A gap from dropping squares of the density: 4 electrons in 4 orbitals of the anion N=[C-]F with its H–N–C–F dihedral at 100°

The anion CHFN⁻ (SMILES N=[C-]F), turned about its N–C bond so that the dihedral H–N–C–F is 100° (from 180°). Bond lengths in Å: N–C 1.30; C–F 1.57. We keep 4 electrons in 4 localized RHF/6-31G* orbitals, and freeze the other 20. Filled in the mean field: 1 = σ(N–C), 2 = π(N–C). Empty: 3 = σ*(C–F), 4 = σ*(N–C).
H = Σ h_pq E_pq + ½ Σ (pq|rs) (E_pq E_rs − δ_qr E_ps), where E_pq = a†_p↑ a_q↑ + a†_p↓ a_q↓. It is defined by these rounded integrals, in millihartree, with h_pq = h_qp and (pq|rs) = (qp|rs) = (rs|pq). Any others are small, and are set to zero.
h11 = −2655, h22 = −1872, h33 = −1030, h44 = −1191, h12 = −7, h13 = −18, h14 = −222, h23 = 120, h24 = 41, h34 = −18
(11|11) = 823, (11|22) = 570, (11|33) = 490, (11|44) = 713, (22|22) = 599, (22|33) = 388, (22|44) = 526, (33|33) = 572, (33|44) = 512, (44|44) = 687
(12|12) = 72, (13|13) = 22, (14|14) = 151, (23|23) = 49, (24|24) = 34, (34|34) = 38
(11|12) = 31, (11|13) = 1, (11|14) = 56, (11|23) = −25, (11|24) = −33, (11|34) = 10, (22|12) = −25, (22|13) = 23, (22|14) = 87, (22|23) = −72, (22|24) = −4, (22|34) = 1, (33|12) = 36, (33|13) = −1, (33|14) = −61, (33|23) = 48, (33|24) = −33, (33|34) = −12, (44|12) = 36, (44|13) = 3, (44|14) = 26, (44|23) = −10, (44|24) = −23
(12|13) = −2, (12|14) = −29, (12|23) = 30, (12|24) = 8, (12|34) = −27, (13|14) = 14, (13|23) = −4, (13|24) = −10, (13|34) = −18, (14|23) = −58, (14|24) = 24, (14|34) = 2, (23|24) = −13, (23|34) = −11

The aim is a proved window on the lowest singlet level, with a gap that comes from an operator below H whose levels can be written down. The exact low levels and their states were computed first, by diagonalization. No proof relies on them, but they were used to pose the problem, and help to choose where to start, which bounds to try or keep and when to stop. A ket such as |2ud0⟩ is the normalized, spin-adapted configuration with those occupations n1, n2, …, where u and d are single electrons that raise and lower the running spin by ½ (Condon–Shortley phases, creators in orbital order). Numbers are shown rounded, so 0.00 need not be exactly zero, and bounds are rounded outwards. Any number whose inputs aren't all shown comes from unrounded values, and a list of the lowest or largest may stop within a tie.

Setting up
E₁ ≤ E₂ ≤ … are the levels of H on the 20 singlet configurations of 4 electrons.
Measure energies from ⟨2200|H|2200⟩ = 2h11 + 2h22 + (11|11) + (22|22) + 4(11|22) − 2(12|12) = −2·2655 − 2·1872 + 823 + 599 + 4·570 − 2·72 = −5496. The mean field of |2200⟩, F_pq = h_pq + Σ_r n_r [(pq|rr) − ½(pr|rq)], has F11 = −764, F22 = −205, F33 = 655 and F44 = 1102, with the rest at most 3 in size.
The lowest diagonal energies:
  |2200⟩ at 0
  ⟨2ud0|H|2ud0⟩ = F33 − F22 − (22|33) + 2(23|23) = 655 + 205 − 388 + 2·49 = 570 (π → σ*(C–F))
  ⟨2u0d|H|2u0d⟩ = F44 − F22 − (22|44) + 2(24|24) = 1102 + 205 − 526 + 2·34 = 849 (π → σ*(N–C))
  |u2d0⟩ at 973

A trial state for E₁
Let ψ be the normalized lowest state in a trial space of selected configurations, with the mean μ (an upper bound), the residual r = (H − μ)ψ and the variance σ² = |r|². Select |2200⟩. Then μ = 0.0 and σ² = 40300. Adding a configuration f, with residual r and Δ = H_ff − μ, should lower μ by the second-order gain √(Δ²/4 + r²) − Δ/2 ≈ r²/Δ. Each addition cancels its share of σ², but brings new residuals.
Candidates to add:
  |2020⟩: r = 49, Δ = 1437, gain 1.7, share 6%
  |uudd⟩ (σ π → σ*(C–F) σ*(N–C)): r = −83, Δ = 1965, gain 3.5, share 17%
  |udud⟩: r = 68, Δ = 1929, gain 2.4, share 11%
  |0202⟩ (σ² → σ*(N–C)²): r = 151, Δ = 2692, gain 8.4, share 57%
Add |uudd⟩, |udud⟩ and |0202⟩, the best three of these for μ. Then μ = −13.5 and σ² = 5870. If the first level is E and the second is at least β > μ, then ⟨(H − E)(H − β)⟩ ≥ 0 gives Temple's bound E ≥ μ − σ²/(β − μ), whose last term is the loss.

Dropping every square
For any occupations ν, put ρ_pp = n_p − ν_p and, for p < q, ρ_pq = E_pq + E_qp. With a and b running over these pairs, H = c + Σ u_a ρ_a + W, where W = ½ Σ (a|b) ρ_a ρ_b and u_pq = h_pq + Σ_r [ν_r (pq|rr) − ½(pr|rq)]. Any part of W with a positive definite matrix is a sum of squares and can be dropped, as in Onsager's argument.
Take ν from |2200⟩, so that u_pq = F_pq + ½ Σ_r (ν_r − 1)(pr|rq):
  u11 = −764 + ½(823 + 72 − 22 − 151) = −403
  u22 = −205 + ½(72 + 599 − 49 − 34) = 89
  u33 = 655 + ½(22 + 49 − 572 − 38) = 385.5
  u44 = 1102 + ½(151 + 34 − 38 − 687) = 832
  u14 = 0 + ½(56 + 8 + 18 − 26) = 28
  u23 = 0 + ½(−2 − 72 − 48) = −61
  u12 = −8, u13 = 14, u24 = 0.5, u34 = 9.5
There W has the mean ½ Σ (pq|pq)⟨ρ_pq²⟩ = 22 + 151 + 49 + 34 = 256, so c = −256. The matrix (a|b) is positive definite, by an exact check, so W ≥ 0. That leaves the one-electron operator 372 + Σ u_pq E_pq. Rotating the orbitals to diagonalize u turns its diagonal into −404.0, 77.0, 397.6 and 832.9. The lowest fillings in this sector:
  2200, one singlet: 372 − 2·404.0 + 2·77.0 = −282.0
  2110, one singlet: −281.97 − 77.0 + 397.63 = 38.7
  2020, one singlet: −282.0 − 2·77.0 + 2·397.63 = 359.3
So E₁ ≥ −282 and E₂ ≥ 38. With β = 38, E₁ ≥ −13.5 − 5870/51.5 = −128.

Keeping squares within bonds
To keep more, split the orbitals into pieces, and keep back from W some squares within single pieces. Borrow ½ε ρ_pq² for each pair across pieces, with ε the least whole number that makes the rest positive definite given Σ ρ_pp = 0. For such a pair u ρ_pq − ½ε ρ_pq² ≥ −(|u| + ε) m, where m can be n_p + n_q, 2 or 4 − n_p − n_q, and we take these for ν_p + ν_q below, at and above 2. What remains is a sum of independent pieces, whose levels add.
The pieces are (1,4) and (2,3). With nothing kept, ε = 0 and level 2 is β = −7, with the second singlet of (2,3). Each round scans a grid of multiples for each square, and a grid of changes to all of them at once. Each row is the best of one scan.
Changing these multiples of squares, with any others as they were (a negative one is borrowed):
  30(ρ14 − 0.1(ρ44 − ρ11))²: ε = 1, β = 46
  20(0.6ρ23 + ρ33 − ρ22)²: ε = 4, β = 84
  −100(ρ11 + ρ44)²: ε = 0, β = −7
  15(ρ14 − 0.1(ρ44 − ρ11))², 15(0.6ρ23 + ρ33 − ρ22)² and −50(ρ11 + ρ44)²: ε = 0, β = 114
Keep 15(ρ14 − 0.1(ρ44 − ρ11))², 15(0.6ρ23 + ρ33 − ρ22)² and −50(ρ11 + ρ44)². Level 2 then has the second singlet of (2,3).
Changing these multiples of squares:
  20(ρ14 − 0.1(ρ44 − ρ11))²: ε = 0, β = 124
  10(0.6ρ23 + ρ33 − ρ22)²: ε = 0, β = 88
  −100(ρ11 + ρ44)²: ε = 0, β = 114
  20(ρ14 − 0.1(ρ44 − ρ11))², 20(0.6ρ23 + ρ33 − ρ22)² and −100(ρ11 + ρ44)²: ε = 2651, β = −24605
Keep 20(ρ14 − 0.1(ρ44 − ρ11))². Level 2 then has the second singlet of (2,3). Another round finds nothing worth keeping.
Keeping 20(ρ14 − 0.1(ρ44 − ρ11))² + 15(0.6ρ23 + ρ33 − ρ22)² − 50(ρ11 + ρ44)², an exact check allows ε = 0. The pairs across pieces take c to −285 and the u_pp to −395, 97, 376 and 822.5. Each piece's levels, for 0, 1, 2, … electrons:
  (1,4): 591; 365, 1585; singlets 38, 1299, 2479 and triplet 1218; 792, 2012; 1446
  (2,3): −134; −78, 324; singlets 0.4, 371, 809 and triplet 339; 395, 797; 812
The lowest sums that can be a singlet:
  nothing excited: −285 + 38.45 + 0.43 = −246.1
  the second singlet of (2,3): −285 + 38 + 371 = 124.0
  three electrons in (1,4) and one electron in (2,3): −285 + 792.4 − 78.2 = 429.2
So E₁ ≥ −247 and E₂ ≥ 124. With β = 124, E₁ ≥ −13.5 − 5870/137.5 = −57.
Keeping the Coulomb terms was also tried, and gives β = −132 in the best try (computed), so it isn't used. Treating the lowest few configurations exactly was also tried, and gives β = 454 in the best try (computed), but the simpler bounds above are kept.

Improving the trial state for E₁
Candidates to add:
  |2020⟩ (π² → σ*(C–F)²): r = 0.997·49 − 0.037·100 − 0.032·4 = 45, Δ = 1451, gain 1.4, share 34.5%
  |20ud⟩: r = −0.997·18 − 0.032·122 + 0.037·34 = −21, Δ = 1585, gain 0.28, share 8%
  |2002⟩ (π² → σ*(N–C)²): r = 0.9973·34 − 0.0542·72 + 0.0324·44 + 0.037·17.3 = 32.07, Δ = 1878, gain 0.55, share 17.5%
  |ud02⟩ (σ π → σ*(N–C)²): r = −0.997·33.9 − 0.054·23 + 0.037·33 + 0.032·11 = −33.5, Δ = 2223, gain 0.505, share 19%
  |0220⟩ (σ² → σ*(C–F)²): r = 0.997·22 − 0.054·38 + 0.032·44 + 0.037·17 = 22, Δ = 2331, gain 0.21, share 8%
  |02ud⟩: r = 0.997·19.8 − 0.032·42 − 0.037·34 + 0.054·4.2 = 17, Δ = 2439, gain 0.12, share 5%
  |0ud2⟩: r = −0.037·218 − 0.032·89 − 0.054·40 = −13.1, Δ = 3354, gain 0.051, share 3%
Add all but |02ud⟩ and |0ud2⟩, the best five of these for the window. Then μ = −16.4 and σ² = 1280. So E₁ ≥ −16.396 − 1280/140 = −25.6. From here, aim for a window of at most 2 on E₁.
The largest |r| are 20 on |u02d⟩, 18 on |02ud⟩ and 15 on |2ud0⟩. This step's goal is to bring the window on E₁ below 1.8. Of the cuts on |r| that were tried (20 and 10), take the highest that meets the goal. Add all above 10, which takes the trial space from nine to 14 configurations. Then μ = −17.121 and σ² = 12.5. So E₁ ≥ −17.121 − 12.5/141 = −17.210.

Result
So E₁ lies in [−17.21, −17.121], a window of 0.089. Diagonalization gives E₁ = −17.1291 and E₂ = 500 (computed).
Temple's loss with each β, for the states with σ² = 5870 and 12.48:
  no squares kept, β = 38: 110 and 0.23
  squares within bonds, β = 124: 43 and 0.088
  the exact E₂, β = 500: 11 and 0.024

A second case: one C–N π bond and two lone pairs of the anion N=[C-]F

The anion CHFN⁻ (SMILES N=[C-]F). Bond lengths in Å: N–C 1.30. We keep 6 electrons in 4 localized RHF/def2-SVP orbitals, and freeze the other 18. Filled in the mean field: 1 = sp(N), 2 = sp(C), 3 = π(N–C). Empty: 4 = π*(N–C).
Now H has these integrals:
h11 = −2504, h22 = −2072, h33 = −2357, h44 = −2031, h12 = 75, h34 = −142
(11|11) = 726, (11|22) = 261, (11|33) = 500, (11|44) = 425, (22|22) = 632, (22|33) = 353, (22|44) = 476, (33|33) = 520, (33|44) = 478, (44|44) = 535
(12|12) = 3, (13|13) = 44, (14|14) = 30, (23|23) = 20, (24|24) = 64, (34|34) = 133
(11|12) = −6, (11|34) = 146, (22|34) = −111, (33|12) = −10, (33|34) = 70, (44|12) = −6, (44|34) = −24
(12|34) = −2, (13|14) = 34, (13|24) = −5, (14|23) = 1, (14|24) = −6, (23|24) = −34

The aim is a proved window on the lowest singlet level of one symmetry, with a gap that comes from an operator below H whose levels can be written down. Again the exact levels and states were used to pose the problem, and help to choose the symmetry, where to start, which bounds to try or keep and when to stop.

Setting up
Every term of H conserves the parity of n3 + n4. E₁ ≤ E₂ ≤ … are the levels of H on the 6 singlet configurations of 6 electrons with n3 + n4 even.
Measure energies from ⟨2220|H|2220⟩ = 2h11 + 2h22 + 2h33 + (11|11) + (22|22) + (33|33) + 4(11|22) + 4(11|33) + 4(22|33) − 2(12|12) − 2(13|13) − 2(23|23) = −2·2504 − 2·2072 − 2·2357 + 726 + 632 + 520 + 4·261 + 4·500 + 4·353 − 2·3 − 2·44 − 2·20 = −7666. The mean field of |2220⟩ has F11 = −303, F22 = −235, F33 = −195, F44 = 500 and F12 = 49, with the rest at most 2 in size.
The lowest diagonal energies:
  |2220⟩ at 0
  ⟨22ud|H|22ud⟩ = F44 − F33 − (33|44) + 2(34|34) = 500 + 195 − 478 + 2·133 = 483 (π → π*)
  ⟨ud22|H|ud22⟩ = 2F44 − F11 − F22 + (44|44) + (11|22) − 2(11|44) − 2(22|44) + (12|12) + (14|14) + (24|24) = 2·500 + 303 + 235 + 535 + 261 − 2·425 − 2·476 + 3 + 30 + 64 = 629 (sp(N) sp(C) → π*²)
  |2202⟩ at 799, |2022⟩ at 861

A trial state for E₁
Select |2220⟩. Then μ = 0.0 and σ² = 22800.
Candidates to add:
  |2202⟩ (π² → π*²): r = 133, Δ = 799, gain 22, share 78%
  |2022⟩ (sp(C)² → π*²): r = 64, Δ = 861, gain 4.7, share 18%
  |0222⟩: r = 30, Δ = 1227, gain 0.73, share 4%
Add |2202⟩ and |2022⟩, the best two of these for μ. Then μ = −25.6 and σ² = 756.

Dropping every square
Take ν from |2220⟩, so that u_pq = F_pq + ½ Σ_r (ν_r − 1)(pr|rq):
  u11 = −303 + ½(726 + 3 + 44 − 30) = 68.5
  u22 = −235 + ½(3 + 632 + 20 − 64) = 60.5
  u33 = −195 + ½(44 + 20 + 520 − 133) = 30.5
  u44 = 500 + ½(30 + 64 + 133 − 535) = 346
  u34 = −2 + ½(34 − 34 + 70 + 24) = 45
  u12 = 49
There W has the mean ½ Σ (pq|pq)⟨ρ_pq²⟩ = 30 + 64 + 133 = 227, so c = −227. The matrix (a|b) is positive definite, by an exact check, so W ≥ 0. That leaves the one-electron operator −546 + Σ u_pq E_pq. Rotating the orbitals within each symmetry to diagonalize u turns its diagonal into 113.7, 15.3, 24.2 and 352.3. The lowest fillings in this sector:
  2220, one singlet: −546 + 2·113.7 + 2·15.3 + 2·24.2 = −239.6
  2211, one singlet: −239.6 − 24.2 + 352.3 = 88.5
  0222, one singlet: −239.6 − 2·113.66 + 2·352.3 = 237.7
So E₁ ≥ −240 and E₂ ≥ 88. With β = 88, E₁ ≥ −25.6 − 756/114 = −32.3.

Keeping squares within bonds
The pieces are (3,4), orbital 1 and orbital 2. With nothing kept, ε = 0 and level 2 is β = −5, with three electrons in (3,4) and one electron in orbital 1.
Changing these multiples of squares:
  25(ρ34 − 0.4(ρ44 − ρ33))²: ε = 0, β = 30
  25(ρ33 + ρ44)²: ε = 0, β = 20
  10ρ11²: ε = 0, β = 3
  10ρ22²: ε = 0, β = −5
  15(ρ34 − 0.4(ρ44 − ρ33))², 25(ρ33 + ρ44)², 25ρ11² and 25ρ22²: ε = 0, β = 68
Keep 15(ρ34 − 0.4(ρ44 − ρ33))², 25(ρ33 + ρ44)², 25ρ11² and 25ρ22². Level 2 then has three electrons in (3,4) and one electron in orbital 1. Another round finds nothing worth keeping.
Keeping 15(ρ34 − 0.4(ρ44 − ρ33))² + 25(ρ33 + ρ44)² + 25ρ11² + 25ρ22², an exact check allows ε = 0. The pairs across pieces take c to −227 and the u_pp to 117.5, 109.5, 30.5 and 346. Each piece's levels, for 0, 1, 2, … electrons:
  (3,4): 49; 11, 348; singlets 23, 390, 701 and triplet 325; 387, 724; 802
  orbital 1: −135; −92.5; 0
  orbital 2: −119; −84.5; 0
The lowest sums that can be a singlet:
  nothing excited: −227 + 22.8 + 0 + 0 = −204.2
  three electrons in (3,4) and one electron in orbital 1: −227 + 387.1 − 92.5 + 0 = 67.6
  three electrons in (3,4) and one electron in orbital 2: −227 + 387.1 + 0 − 84.5 = 75.6
So E₁ ≥ −205 and E₂ ≥ 67. With β = 67, E₁ ≥ −25.6 − 756/92.6 = −33.8.
Keeping the Coulomb terms was also tried, but no try beats the β = −1.5 of a diagonal bound without them (computed), so it isn't used. Treating the lowest few configurations exactly was also tried, and gives β = 218 in the best try (computed), but the simpler bounds above are kept.

Improving the trial state for E₁
Candidates to add:
  |22ud⟩: r = 0.157·136 − 0.068·48 − 0.985·2.8 = 15.3, Δ = 509, gain 0.46, share 31%
  |ud22⟩: r = 0.985·8.5 − 0.0676·61 = 4.25, Δ = 655, gain 0.028, share 2%
  |0222⟩ (sp(N)² → π*²): r = 0.98524·30 − 0.15727·44 − 0.0676·3 = 22.435, Δ = 1253, gain 0.40, share 67%
Add |22ud⟩ and |0222⟩, the best two of these for the window. Then μ = −26.554 and σ² = 10.1. So E₁ ≥ −26.5539 − 10.14/115 = −26.643.

Result
So E₁ lies in [−26.643, −26.553], a window of 0.09. Diagonalization gives E₁ = −26.5696 and E₂ = 428 (computed).
Temple's loss with each β, for the states with σ² = 756 and 10.14:
  no squares kept, β = 88: 6.7 and 0.089
  squares within bonds, β = 67: 8.2 and 0.11
  the exact E₂, β = 428: 1.7 and 0.022